Bounds along a uniform stretch of LiHeH₂⁵⁺ (line)

Two electrons move in the continuum around fixed nuclei: He, H(1), Li and H(2) lie on a line in that order, with spacing R. In atomic units Ĥ = h₁ + h₂ + 1/r₁₂ + 12.1666…/R, with h = −∇²/2 − 2/r_He − 1/r_H(1) − 3/r_Li − 1/r_H(2), and the last term of Ĥ is the Coulomb energy among the centres. A third electron is also added, with its own h and repulsions. The point group is C∞v, of whose rotations about the z axis only multiples of 45° are used to sort the states. Enclose the lowest singlet, triplet, doublet and quartet at R = 0.8, 1.25 and 2.5, and the two-electron levels between those sizes.

Bounds are rounded outwards (lower ones down, upper ones up), with a²L rounded down and the tangents' coefficients up. Gaps come from the printed numbers.

Certified lower bounds on the lowest few levels of h are:

R | 1σ | 2σ | 3σ | 4σ | 1π
0.8 | −8.268 | −5.729 | −3.935 | −3.172 | −3.786
1.25 | −6.915 | −4.534 | −3.603 | −3.114 | −3.110
2.5 | −5.702 | −3.156 | −2.684 | −2.377 | −2.252

The electrons' repulsion is positive, so filling those levels gives a lower bound, called bare. Bazley's bound restores part of the repulsion, by the Cauchy–Schwarz inequality 1/r₁₂ ≥ (Q r₁₂ Q)⁻¹ on a set Q of orbital pairs. Correlated Gaussians give the upper bound. If that lies below Bazley's bound ρ on the next level of the same symmetry (or a later one, if several are treated together), their residual, weighted by the inverse kinetic energy, gives a third lower bound (Temple and Lehmann). The lowest singlet has no node and so is totally symmetric, while for other spins the lower bounds are taken over every symmetry and Gaussians are tried in the likeliest. The leading configurations' weights are uncertified. These first tables omit the Coulomb energy among the centres, and give in brackets the gap to the upper bound as a share of the trial function's mean electron repulsion W.

R | lowest singlet found | W | bare | Bazley | ρ | best enclosure
0.8 | ¹Σ⁺ (1σ)² 96% | 1.565 | −16.536 | −14.940 (8.2%) | −13.081 | [−14.8114114, −14.8113165] (0.0061%)
1.25 | ¹Σ⁺ (1σ)² 96% | 1.542 | −13.830 | −12.261 (9.1%) | −10.908 | [−12.1200643, −12.1200098] (0.0035%)
2.5 | ¹Σ⁺ (1σ)² 96% | 1.566 | −11.404 | −9.835 (9.8%) | −8.653 | [−9.6820041, −9.6819632] (0.0026%)

R | lowest triplet found | W | bare | Bazley | ρ | best enclosure
0.8 | ³Σ⁺ 1σ 2σ 99% | 0.731 | −13.997 | −13.254 (2.4%) | −11.393 | [−13.236634, −13.236509] (0.017%)
1.25 | ³Σ⁺ 1σ 2σ 97% | 0.485 | −11.449 | −10.942 (2.1%) | −9.839 | [−10.931892, −10.931748] (0.030%)
2.5 | ³Σ⁺ 1σ 2σ over 99% | 0.205 | −8.858 | −8.653 (2.9%) | −7.925 | [−8.6471196, −8.6470944] (0.012%)

R | lowest doublet found | W | bare | Bazley | ρ | best enclosure
0.8 | ²Σ⁺ | 3.079 | −22.265 | −19.125 (5.7%) | −17.257 | [−18.9621, −18.9489] (0.43%)
1.25 | ²Σ⁺ | 2.483 | −18.364 | −15.801 (6.2%) | −14.494 | [−15.65439, −15.64582] (0.35%)
2.5 | ²Σ⁺ | 1.974 | −14.560 | −12.582 (8.0%) | −11.651 | [−12.42521, −12.42378] (0.072%)

R | lowest quartet found | W | bare | Bazley | ρ | best enclosure
0.8 | ⁴Σ⁺ | 2.057 | −17.932 | −15.807 (2.7%) | −15.17 | [−15.807, −15.7512] (2.7%)
1.25 | ⁴Σ⁺ | 1.637 | −15.052 | −13.352 (2.2%) | −12.99 | [−13.352, −13.3152] (2.2%)
2.5 | ⁴Σ⁺ | 1.008 | −11.542 | −10.525 (1.9%) | −10.344 | [−10.525, −10.5056] (1.9%)

R | triplet − singlet with Bazley's bounds | with the best
0.8 | [1.5573165, 1.703491] | [1.5746825, 1.5749024]
1.25 | [1.1780098, 1.329252] | [1.1881178, 1.1883163]
2.5 | [1.0289632, 1.1879056] | [1.0348436, 1.0349097]

Scaling lengths by R turns R²Ĥ into a kinetic energy plus R times a fixed potential, so for the total energy R²E is concave. At each size a, adding the centres' unrounded energy gives totals L ≤ E ≤ U. Chords of a²L bound R²E from below, and the trial function, of kinetic energy T, gives the tangent a²T + a(U − T)R from above. U is raised by 0.0001, which covers the rounding of T for R ≥ a/2.

a | singlet [L, U] | T | a²L | tangent | halfway to the next size
0.8 | [0.3969, 0.3972] | 7.6109 | 0.2540 | 4.8710 − 5.7709R | E(1.025) ∈ [−1.66, −0.99]
1.25 | [−2.3868, −2.3865] | 7.2213 | −3.7294 | 11.2833 − 12.0097R | E(1.875) ∈ [−4.9, −3.1]
2.5 | [−4.8154, −4.8151] | 7.2708 | −30.0963 | 45.4425 − 30.2147R | —

a | triplet [L, U] | T | a²L | tangent | halfway to the next size
0.8 | [1.9716, 1.9720] | 7.5105 | 1.2618 | 4.8068 − 4.4308R | E(1.025) ∈ [−0.30, 0.26]
1.25 | [−1.1986, −1.1983] | 6.4301 | −1.8729 | 10.0471 − 9.5355R | E(1.875) ∈ [−3.7, −2.2]
2.5 | [−3.7805, −3.7803] | 6.4468 | −23.6282 | 40.2925 − 25.5677R | —